Bounding an observable with 2-RDM conditions: one C=C bond and one C–H σ bond of [3]dendralene with its C3–C5–C6–H13 dihedral at 80°

[3]dendralene (C₆H₈, SMILES C=CC(=C)C=C, with its heavy atoms numbered from the left), turned about its C5–C6 bond so that the dihedral C3–C5–C6–H13 is 80° (from 1°). Bond lengths in Å: C5–C6 1.33; C6–H14 1.08. We keep 6 electrons in 6 localized RHF/6-31G orbitals, and freeze the other 38. Filled in the mean field: 1 = σ(C5–C6), 2 = σ(C6–H14), 3 = π(C5–C6). Empty: 4 = π*(C5–C6), 5 = σ*(C6–H14), 6 = σ*(C5–C6).

H = Σ h_pq E_pq + ½ Σ (pq|rs)(E_pq E_rs − δ_qr E_ps), where E_pq = a_p†a_q + b_p†b_q, and a and b annihilate up and down electrons. Our bounds are for this finite model, defined by these rounded integrals, with h_pq = h_qp, (pq|rs) = (qp|rs) = (rs|pq) and all others zero. Repulsion integrals under 10 were replaced by their mean field. All energies are in millihartree.
h11 = −3406, h22 = −2882, h33 = −2454, h44 = −2296, h55 = −2016, h66 = −2095, h12 = −125, h13 = −24, h15 = −54, h16 = 159, h23 = −78, h24 = 20, h25 = −320, h26 = 87, h34 = 195, h35 = −25, h45 = −104, h46 = −5, h56 = 46
(11|11) = 762, (11|22) = 412, (11|33) = 502, (11|44) = 522, (11|55) = 421, (11|66) = 683, (22|22) = 684, (22|33) = 373, (22|44) = 387, (22|55) = 641, (22|66) = 425, (33|33) = 435, (33|44) = 455, (33|55) = 369, (33|66) = 487, (44|44) = 495, (44|55) = 385, (44|66) = 525, (55|55) = 648, (55|66) = 432, (66|66) = 666
(12|12) = 16, (13|13) = 56, (14|14) = 30, (15|15) = 19, (16|16) = 145, (23|23) = 20, (24|24) = 24, (25|25) = 160, (26|26) = 21, (34|34) = 134, (35|35) = 13, (36|36) = 27, (45|45) = 16, (46|46) = 41, (56|56) = 22
(11|25) = 103, (11|26) = −33, (11|35) = 13, (11|45) = −10, (22|12) = 24, (22|13) = 12, (22|15) = 27, (22|16) = −86, (22|23) = 10, (22|24) = −20, (22|34) = −108, (33|25) = 71, (33|26) = −16, (44|16) = 10, (44|25) = 82, (44|26) = −17, (44|34) = 11, (44|45) = −11, (55|12) = 16, (55|15) = 20, (55|16) = −91, (55|24) = −17, (55|25) = −14, (55|34) = −104, (55|45) = −10, (66|25) = 107, (66|26) = −24, (66|45) = −13
(12|15) = 16, (12|16) = −13, (12|26) = −13, (12|34) = −10, (12|56) = −14, (13|23) = 12, (13|24) = −16, (13|45) = −11, (13|46) = 44, (14|23) = −10, (14|36) = 27, (15|26) = −13, (15|56) = −18, (16|25) = −37, (16|34) = 106, (23|24) = −21, (23|35) = 13, (23|45) = −15, (24|35) = −13, (24|45) = 17, (24|46) = −13, (25|34) = −35, (26|34) = −11, (26|56) = 18, (35|45) = −13

We want two-sided bounds on A = E43, the one-electron density matrix element between π(C5–C6) and π*(C5–C6), in the lowest singlet. Which conditions matter for it? The variational 2-RDM (two-electron reduced density matrix) lower bound, or bootstrap, is a semidefinite program. Its unknowns are the one- and two-body moments (expectation values), and it minimizes ⟨H⟩ under conditions that the true state meets. The moments that it finds, the minimizer, need not be those of any state. They can be taken real, and averaged over spin rotations. We start with the sum rules ⟨N⟩ = 6, ⟨E_pq N⟩ = 6⟨E_pq⟩ and ⟨S²⟩ = 0, and with ⟨O†O⟩ ≥ 0 for every O that removes two electrons (the P condition), adds two (Q) or moves one (G). To bound A, we minimize ⟨A⟩ or ⟨−A⟩ instead, with the ceiling ⟨H⟩ ≤ −10714.74, which is just above the energy of the trial state. At each step we try further conditions, going on to larger ones, up to a limit, if none gains much. We shortlist them by their results, and from that list keep the cheapest that narrows the range at least half as much as the best. Tables also give the gain in the energy bound.

For orbital 1, say, α1 = a1†a1, β1 = b1†b1, α1′ = 1 − α1, n1 = E11, m1 = 2 − n1, S1 is its spin, and z1, s1 and d1 project on zero, single and double occupation. A configuration lists the number of electrons in each orbital. We compare with a trial state, here the lowest singlet eigenvector, at −10714.745. Its main configurations, with their weights rounded down, are 222000 92.3%, 220200 4.7%, 202020 0.81%, 121101 0.75%, 211110 0.31%, 220110 0.26%. Numbers are computed in floating point unless they are called proved. Proved bounds are rounded outwards. Unproved energies and gains can be off by 1 in their last digit, as we round them so that they add up. Working uses the printed numbers, an expectation value given without working uses the unrounded moments, and a 0 may be a small number rounded.

The trial state has ⟨A⟩ = 0.0078. Adding λA to H, made Hermitian, would change its energy by λ⟨A⟩ − ½χλ² to second order, with χ = 1.47 per hartree. So actual states with a small extra energy g can shift ⟨A⟩ by about √(2χg). P, Q and G bound the energy by −10720.058, which is g = 5.318 below the ceiling, and that suggests a range of ±0.1250. Diagonalizing H + λA for all λ shows that actual singlet states within that g shift it by −0.1262 and +0.1253 at most.

Step 1. The range is −0.1162 to 0.1337, a width of 0.2499. We always look at the end that is further from the trial state's value. Here that is the upper end, the minimizer of ⟨−A⟩. We show a few of the moments, rounded, in units of 10⁻⁴. We mostly pick ones that differ a lot from the trial state's, or that A or a test below depends on.
moment | meaning | trial state | minimizer
d6 | σ*(C5–C6) doubly occupied | 31 | 42
n4 | electrons in π*(C5–C6) | 1156 | 1261
m1n6 | holes in σ(C5–C6) times electrons in σ*(C5–C6) | 198 | 249
S3·S4 | spin correlation of π(C5–C6) and π*(C5–C6) | −38 | −146
E43 | an electron from π(C5–C6) to π*(C5–C6) | 78 | 1337
E43m3 | an electron from π(C5–C6) to π*(C5–C6), times holes in π(C5–C6) | −21 | −356
E61E43 | electrons from σ(C5–C6) to σ*(C5–C6) and from π(C5–C6) to π*(C5–C6) | −1458 | −1639
Against the trial state, the minimizer changes the terms of H that move no electrons by +10.26. Among the others, it saves most on moving two electrons from σ(C5–C6) and π(C5–C6) to π*(C5–C6) and σ*(C5–C6) (−3.70), then a pair from σ(C6–H14) to σ*(C6–H14) (−2.53), then a pair from σ(C5–C6) to σ*(C5–C6) (−1.77).

In the first two steps we search separately for broken equations ⟨[H, E_pq]⟩ = 0, and may reserve a numbered test for one of them, even if other kinds of test promise more. To find the other numbered tests, we scan thousands of simple inequalities at the minimizer, and pick a few that it breaks, favouring short ones with a large estimated gain. For contrast, we sometimes add one that it meets.

(1) An eigenstate's energy doesn't change to first order when π*(C5–C6) is rotated into π(C5–C6), so ⟨[H, E34]⟩ = 0. We write out the commutator's largest terms, with the moments as plain numbers, and add the others last.
⟨[H, E34]⟩ = ⟨−536 E43 − 353 E61 + 288 E43m3 + 228 E43n4 − 195 m2 + 195 n5 − 11 E43² + …⟩ = −536(0.1337) − 353(−0.0307) + 288(−0.0356) + 228(−0.0359) − 195(0.0279) + 195(0.0276) − 11(−0.4072) + 0.71 ≈ −74.13, which is impossible.

(2) An odd number of electrons in σ(C5–C6), π(C5–C6) and σ*(C5–C6) leaves a net spin. With Y = m1 + m3 − n6 − 1 and T = S1 + S3 + S6, Y + 2Tz is odd, so its square is at least 1, and averaging over rotations gives 3Y² + 4T² ≥ 3.
⟨Y²⟩ = ⟨1 − m1 − m3 + 3 n6 + 2 z1 + 2 z3 + 2 d6 + 2 m1m3 − 2 m1n6 − 2 m3n6⟩ = 10000 − 170 − 1256 + 3(169) + 2(41) + 2(490) + 2(42) + 2(120) − 2(249) − 2(132) = 9705
⟨T²⟩ = ⟨¾ s1 + ¾ s3 + ¾ s6 + 2 S1·S3 + 2 S1·S6 + 2 S3·S6⟩ = ¾(89) + ¾(276) + ¾(84) + 2(−49) + 2(−50) + 2(27) ≈ 193
⟨3Y² + 4T² − 3⟩ = 3(9705) + 4(193) − 30000 = −113, which is impossible. The trial state gives 48.

(3) W = 3 S1·S6 + 2 S4·S6 vanishes unless σ*(C5–C6) has an unpaired electron. If only orbital 1 has one too, W ≥ −9/4, and if only 4 has, W ≥ −3/2. If both have, W is 5/4 in the quartet and −5/4 ± ½√7 in the doublets. So, rounding down, W ≥ −(21/8) s6.
⟨(21/8) s6 + 3 S1·S6 + 2 S4·S6⟩ = (21/8)(84) + 3(−50) + 2(−50) = −29.5, which is impossible. The trial state gives 28.2.

Erdahl's T1 condition is ⟨O†O + OO†⟩ ≥ 0 for any sum O of products of three annihilators. The three-body terms cancel. T2 is like T1, but for products of a creator followed by two annihilators. Braces limit O to some orbitals. Three sets in braces give the orbitals for each of O's three factors. Doublet or quartet limits O to that spin. We can ask that a few orbitals have a positive reduced density matrix, with only the electron numbers and spins that the other orbitals can complete. Its higher moments are new unknowns, shared with any other condition on those orbitals. The Brillouin conditions are ⟨[H, E_pq]⟩ = 0, which holds in any eigenstate.
A condition's cost is its number of Lagrange multipliers: one for an equation or inequality, and r(r + 1)/2 for each spin block with r rows, which makes 2034 for P, Q and G.
To search for good orbitals for a type of condition, we estimate the gains of many choices for the end that we look at, solve with up to three of the most promising, and list the best for that end. Other candidates may just take the orbitals of a numbered test. In all we solve with 16 conditions, and list 9.
condition | cost | energy gain | least ⟨A⟩ | greatest ⟨A⟩ | width
(2) alone | 1 | 0.024 | −0.1162 | 0.1330 | 0.2492
(1) alone | 1 | 0.000 | −0.0448 | 0.0624 | 0.1072
Brillouin conditions | 15 | 0.000 | −0.0220 | 0.0396 | 0.0616
quartet T1 on {1,2,3,4,6} | 55 | 0.393 | −0.1112 | 0.1288 | 0.2400
density matrix of {2,3,5} | 105 | 0.397 | −0.1121 | 0.1286 | 0.2407
density matrix of {1,4,6} | 105 | 0.348 | −0.1129 | 0.1290 | 0.2419
(3) for every choice of orbitals | 120 | 0.168 | −0.1151 | 0.1320 | 0.2471
T1 on {2,3,4}{2,3,4}{3,4,5} | 163 | 1.010 | −0.1058 | 0.1196 | 0.2254
quartet T2 on {2,3,5}†{2,4,5}{3,4,5} | 171 | 1.273 | −0.1027 | 0.1159 | 0.2186
The Brillouin conditions close 0% of the energy gap, but 75% of the range. We keep (1) alone.

Step 2. We look at the upper end, the minimizer of ⟨−A⟩.
moment | meaning | trial state | minimizer
n5n6 | electrons in σ*(C6–H14) times electrons in σ*(C5–C6) | 10 | 81
S1·S6 | spin correlation of σ(C5–C6) and σ*(C5–C6) | −38 | −71
E43 | an electron from π(C5–C6) to π*(C5–C6) | 78 | 624
E61 | an electron from σ(C5–C6) to σ*(C5–C6) | −30 | −680
E61E43 | electrons from σ(C5–C6) to σ*(C5–C6) and from π(C5–C6) to π*(C5–C6) | −1458 | −1699
With K = n4 + n5 + n6 electrons excited, ⟨K(K − 1)⟩/⟨K⟩ would be 1 for double excitations alone. It is 1.05 in the trial state and 1.24 in the minimizer, whose excitations come in larger bunches.

(4) An eigenstate's energy doesn't change to first order when σ(C5–C6) is rotated into σ*(C5–C6), so ⟨[H, E61]⟩ = 0.
⟨[H, E61]⟩ = ⟨1542 E61 + 353 E43 − 164 n5 + 159 m2 + 20 n4 − 121 E52 − 212 E43n6 + …⟩ = 1542(−0.068) + 353(0.0624) − 164(0.0281) + 159(0.0285) + 20(0.1173) − 121(0.0143) − 212(0.0064) + (−1.26) ≈ −84.91, which is impossible.

(5) The spin of σ*(C5–C6) can't pair fully with σ(C5–C6) and π*(C5–C6) at once. They have spin j ≤ 1, and its product with a spin ½ is at least −(j + 1)/2. So S6·(S1 + S4) ≥ −s6.
⟨s6 + S1·S6 + S4·S6⟩ = 113 + (−71) + (−51) = −9, which is impossible. The trial state gives 6.4.

T2′ extends T2 by letting each of its two squares add its own single annihilators, on any of the same orbitals, to O. A triangle inequality says that the probabilities of an occupation pattern on three spin orbitals and of its opposite have a nonnegative sum.
We solve with 17 conditions, and list 9.
condition | cost | energy gain | least ⟨A⟩ | greatest ⟨A⟩ | width
(4) alone | 1 | 0.000 | −0.0297 | 0.0477 | 0.0774
(5) alone | 1 | 0.205 | −0.0446 | 0.0621 | 0.1067
Brillouin conditions | 15 | 0.000 | −0.0220 | 0.0396 | 0.0616
(5) for every choice of orbitals | 60 | 0.304 | −0.0446 | 0.0620 | 0.1066
density matrix of {2,3,5} | 105 | 0.397 | −0.0433 | 0.0599 | 0.1032
T2 on {2,3,4}†{2}{4,5,6} | 216 | 0.324 | −0.0445 | 0.0606 | 0.1051
T1 on {2,3,4,5} | 220 | 1.248 | −0.0398 | 0.0545 | 0.0943
T2′ on {2,3,4}†{2}{4,5} | 231 | 0.290 | −0.0446 | 0.0607 | 0.1053
all triangle inequalities | 440 | 0.112 | −0.0446 | 0.0618 | 0.1064
We keep (4) alone.

Step 3. We look at the upper end, the minimizer of ⟨−A⟩. The unit is now 10⁻⁵.
moment | meaning | trial state | minimizer
z1 | σ(C5–C6) empty | 312 | 429
S3·S5 | spin correlation of π(C5–C6) and σ*(C6–H14) | 0 | −209
S3·S6 | spin correlation of π(C5–C6) and σ*(C5–C6) | 192 | 316
E43 | an electron from π(C5–C6) to π*(C5–C6) | 777 | 4769
E61E43 | electrons from σ(C5–C6) to σ*(C5–C6) and from π(C5–C6) to π*(C5–C6) | −14584 | −16790
⟨K(K − 1)⟩/⟨K⟩ is 1.27, against 1.05 in the trial state.

(6) X = n6 − m1, the electrons in σ(C5–C6) and σ*(C5–C6) less 2, takes integer values, so X² ≥ X.
⟨X⟩ = ⟨n6 − m1⟩ = 1814 − 1798 = 16
⟨X²⟩ = ⟨m1 + n6 + 2 z1 + 2 d6 − 2 m1n6⟩ = 1798 + 1814 + 2(429) + 2(437) − 2(2611) = 122
⟨½X(X − 1)⟩ = ½(122) − ½(16) = 53, so it holds. The trial state gives 106.

(7) The spin of π(C5–C6) can couple to σ*(C5–C6) only while that holds one electron, and S3·S6 is −¾ in a singlet and ¼ in a triplet. So S3·S6 ≤ ¼ s6.
⟨¼ s6 − S3·S6⟩ = ¼(939) − 316 ≈ −81, which is impossible. The trial state gives 21.3.

(8) The spin of σ(C5–C6) can't pair fully with π(C5–C6) and σ*(C5–C6) at once. They have spin j ≤ 1. So S1·(S3 + S6) ≥ −s1.
⟨s1 + S1·S3 + S1·S6⟩ = 941 + (−468) + (−572) = −99, which is impossible. The trial state gives 56.

We solve with 15 conditions, and list 9.
condition | cost | energy gain | least ⟨A⟩ | greatest ⟨A⟩ | width
(8) alone | 1 | 0.065 | −0.0297 | 0.0475 | 0.0772
(7) alone | 1 | 0.065 | −0.0297 | 0.0474 | 0.0771
(6) for every choice of orbitals | 15 | 0.000 | −0.0297 | 0.0477 | 0.0774
Brillouin conditions | 15 | 0.000 | −0.0220 | 0.0396 | 0.0616
(7) for every choice of orbitals | 30 | 0.117 | −0.0295 | 0.0473 | 0.0768
T1 on {2,4,5} | 37 | 0.130 | −0.0297 | 0.0460 | 0.0757
quartet T2 on {1,4,6} | 45 | 0.219 | −0.0293 | 0.0465 | 0.0758
quartet T2 on {2,3,4,5}†{2,5}{3,5} | 78 | 0.433 | −0.0285 | 0.0452 | 0.0737
T1 on {2,3}{2,4}{2,3,5} | 101 | 0.567 | −0.0283 | 0.0442 | 0.0725
We keep the Brillouin conditions.

Step 4. We look at the upper end, the minimizer of ⟨−A⟩. The unit is now 10⁻⁴.
moment | meaning | trial state | minimizer
d6 | σ*(C5–C6) doubly occupied | 31 | 46
m3 | holes in π(C5–C6) | 1159 | 1396
S1·S6 | spin correlation of σ(C5–C6) and σ*(C5–C6) | −38 | −61
E43 | an electron from π(C5–C6) to π*(C5–C6) | 78 | 396
E61E43 | electrons from σ(C5–C6) to σ*(C5–C6) and from π(C5–C6) to π*(C5–C6) | −1458 | −1672
⟨K(K − 1)⟩/⟨K⟩ is 1.31, against 1.05 in the trial state.

(9) This tests the spins and occupations of σ(C5–C6), π*(C5–C6) and σ*(C5–C6) with the T2 operators u = b6†a4a6 and v = b1†a1a4, writing (u,v) for ⟨u†v + vu†⟩.
(u,u) = ⟨α4α6β6′ + α4′α6′β6⟩ = ⟨½ n6 − d6 + ⅔ S4·S6⟩ = ½(190) − 46 + ⅔(−50) ≈ 15.7
(v,v) = ⟨α1β1′α4 + α1′β1α4′⟩ = ⟨½ m1 − z1 + ⅔ S1·S4⟩ = ½(189) − 45 + ⅔(29) ≈ 69
(u,v) = ⟨a1†b6†b1a6⟩ = ⟨−⅔ S1·S6⟩ = −⅔(−61) ≈ 41
For O = 3u − 2v, (O,O) = 9(15.7) + 4(69) − 12(41) ≈ −75, which is impossible. The trial state gives 53.

(10) W = 3 S1·S6 − 5 S3·S6 vanishes unless σ*(C5–C6) has an unpaired electron. If only orbital 1 has one too, W ≥ −9/4, and if only 3 has, W ≥ −5/4. If both have, W is −½ in the quartet and −3 or 4 in the doublets. So W ≥ −3 s6.
⟨3 s6 + 3 S1·S6 − 5 S3·S6⟩ = 3(98) + 3(−61) − 5(33) = −54, which is impossible. The trial state gives 46.

We solve with 21 conditions, and list 10. From a long list like this one we also drop some at random, but never the best of all for that end.
condition | cost | energy gain | least ⟨A⟩ | greatest ⟨A⟩ | width
(9) with any coefficients | 3 | 0.217 | −0.0217 | 0.0389 | 0.0606
density matrix of {1,3,6} | 105 | 0.348 | −0.0209 | 0.0379 | 0.0588
(10) for every choice of orbitals | 120 | 0.090 | −0.0219 | 0.0392 | 0.0611
quartet T1 | 210 | 0.561 | −0.0195 | 0.0367 | 0.0562
density matrices of {1,3,6}, {1,4,5}, {1,4,6} and {3,4,5} | 420 | 0.807 | −0.0196 | 0.0357 | 0.0553
T2 on {1,4,6} | 423 | 0.310 | −0.0212 | 0.0379 | 0.0591
T1 on {2,3}{1,3,4,5}{2,3,4,5} | 510 | 1.442 | −0.0174 | 0.0329 | 0.0503
T1 on {2,3,4,5,6} | 875 | 1.979 | −0.0153 | 0.0307 | 0.0460
T2 on {2,3,5}†{2,3,4,5}{2,3,4,5} | 1347 | 1.311 | −0.0188 | 0.0341 | 0.0529
T1 on {1,2,3}{1,2,3,4}{2,3,4,5,6} | 1411 | 3.140 | −0.0101 | 0.0253 | 0.0354
We keep T1 on {2,3,4,5,6}.

Step 5. We look at the lower end, the minimizer of ⟨A⟩.
moment | meaning | trial state | minimizer
m1m2 | holes in σ(C5–C6) times holes in σ(C6–H14) | 11 | 99
m2n6 | holes in σ(C6–H14) times electrons in σ*(C5–C6) | 14 | 97
S1·S4 | spin correlation of σ(C5–C6) and π*(C5–C6) | 19 | 29
E43 | an electron from π(C5–C6) to π*(C5–C6) | 78 | −153
E61² | a pair from σ(C5–C6) to σ*(C5–C6) | −1058 | −1204
⟨K(K − 1)⟩/⟨K⟩ is 1.26, against 1.05 in the trial state.

(11) The spin of π*(C5–C6) can couple to σ(C5–C6) only while that holds one electron. So S1·S4 ≤ ¼ s1.
⟨¼ s1 − S1·S4⟩ = ¼(92) − 29 = −6, which is impossible. The trial state gives 2.2.

We solve with 23 conditions, and list 10.
condition | cost | energy gain | least ⟨A⟩ | greatest ⟨A⟩ | width
(11) alone | 1 | 0.071 | −0.0151 | 0.0305 | 0.0456
quartet T2 on {1,2,3,6} | 300 | 0.488 | −0.0129 | 0.0288 | 0.0417
all triangle inequalities | 440 | 0.016 | −0.0153 | 0.0307 | 0.0460
quartet T2 on {1,2,3,4,6}†{1,4,6}{3,4,6} | 465 | 0.575 | −0.0122 | 0.0286 | 0.0408
T2 on {1,2,3,4}†{6}{1,2,3,4,6} | 802 | 0.350 | −0.0130 | 0.0291 | 0.0421
density matrix of {1,2,3,6} | 860 | 0.917 | −0.0109 | 0.0269 | 0.0378
T1 on {1,2,3,4,6} | 875 | 0.764 | −0.0112 | 0.0275 | 0.0387
quartet T2 on {1,2,3,4,6} | 1275 | 1.160 | −0.0099 | 0.0261 | 0.0360
T2′ on {1,2,3,4}†{1,6}{1,2,3,6} | 1921 | 0.721 | −0.0122 | 0.0281 | 0.0403
T1 on {1,4,6}{2,3,5,6}{1,2,3,4,5} | 2020 | 2.026 | −0.0057 | 0.0215 | 0.0272
We keep quartet T2 on {1,2,3,4,6}.

Step 6. We look at the upper end, the minimizer of ⟨−A⟩.
moment | meaning | trial state | minimizer
m3 | holes in π(C5–C6) | 1159 | 1281
n4 | electrons in π*(C5–C6) | 1156 | 1279
m1n6 | holes in σ(C5–C6) times electrons in σ*(C5–C6) | 198 | 229
E43 | an electron from π(C5–C6) to π*(C5–C6) | 78 | 261
E43² | a pair from π(C5–C6) to π*(C5–C6) | −4258 | −4425

(12) This tests the amplitude for moving two electrons from σ(C6–H14) and σ*(C6–H14) to σ(C5–C6) and σ*(C5–C6) with the T1 operators u = a1a6b6, v = a2b5a6 and w = a3b4a6.
(u,u) = ⟨α1α6β6 + α1′α6′β6′⟩ = ⟨½ m1 + d6 − ½ m1n6⟩ = ½(169) + 33 − ½(229) = 3
(v,v) = ⟨α2β5α6 + α2′β5′α6′⟩ = ⟨½ m2 − ¼ m2n5 − ¼ m2n6 + ¼ n5n6 − ⅓ S2·S5 + ⅓ S2·S6 − ⅓ S5·S6⟩ = ½(278) − ¼(438) − ¼(70) + ¼(78) − ⅓(−2) + ⅓(−3) − ⅓(−1) = 31.5
(w,w) = ⟨α3β4α6 + α3′β4′α6′⟩ = ⟨½ m3 − ¼ m3n4 − ¼ m3n6 + ¼ n4n6 − ⅓ S3·S4 + ⅓ S3·S6 − ⅓ S4·S6⟩ = ½(1281) − ¼(2362) − ¼(123) + ¼(112) − ⅓(−36) + ⅓(21) − ⅓(−43) ≈ 81
(u,v) = ⟨−a1†b6†b5a2⟩ = ⟨−⅓ E12E65 − ⅙ E62E15⟩ = −⅓(35) − ⅙(7) ≈ −12.8
(u,w) = ⟨−a1†b6†b4a3⟩ = ⟨−⅓ E13E64 − ⅙ E63E14⟩ = −⅓(−43) − ⅙(−1) = 14.5
(v,w) = ⟨a2†b5†b4a3⟩ = ⟨⅓ E23E54 + ⅙ E53E24⟩ = ⅓(93) + ⅙(−50) ≈ 22.7
For O = 6u + 3v − 2w, (O,O) = 36(3) + 9(31.5) + 4(81) + 36(−12.8) − 24(14.5) − 12(22.7) ≈ −366, which is impossible. The trial state gives 87.

We solve with 14 conditions, and list 8.
condition | cost | energy gain | least ⟨A⟩ | greatest ⟨A⟩ | width
(12) alone | 1 | 0.152 | −0.0095 | 0.0254 | 0.0349
(12) with any coefficients | 6 | 0.170 | −0.0095 | 0.0252 | 0.0347
quartet T1 | 210 | 0.121 | −0.0093 | 0.0253 | 0.0346
quartet T2 on {1,2,5,6} | 300 | 0.017 | −0.0098 | 0.0260 | 0.0358
T1 on {1,3}{1,2,4,6}{2,3,4,5,6} | 1264 | 0.432 | −0.0077 | 0.0238 | 0.0315
quartet T2 on {1,2,4,5,6} | 1275 | 0.354 | −0.0085 | 0.0242 | 0.0327
quartet T2 on {1,2,3,4,5,6}†{1,4,5,6}{2,4,5,6} | 1830 | 0.516 | −0.0078 | 0.0234 | 0.0312
all of T1 | 2695 | 1.392 | −0.0025 | 0.0183 | 0.0208
We keep all of T1.

For comparison, we add whole conditions to P, Q and G in place of ours.
condition | cost | energy gap | width | width with the Brillouin conditions too
all of T1 | 2695 | 0.914 | 0.1037 | 0.0226
all of T2′ | 30201 | 0.090 | 0.0334 | 0.0070

For the conditions that we kept, the Lagrange multipliers write A and −A as constants plus terms with nonnegative expectation values (sum-of-squares certificates, too long to print). Rounding them and the trial state, checking in exact arithmetic and rounding the result outwards proves −0.0026 ≤ ⟨A⟩ ≤ 0.0183.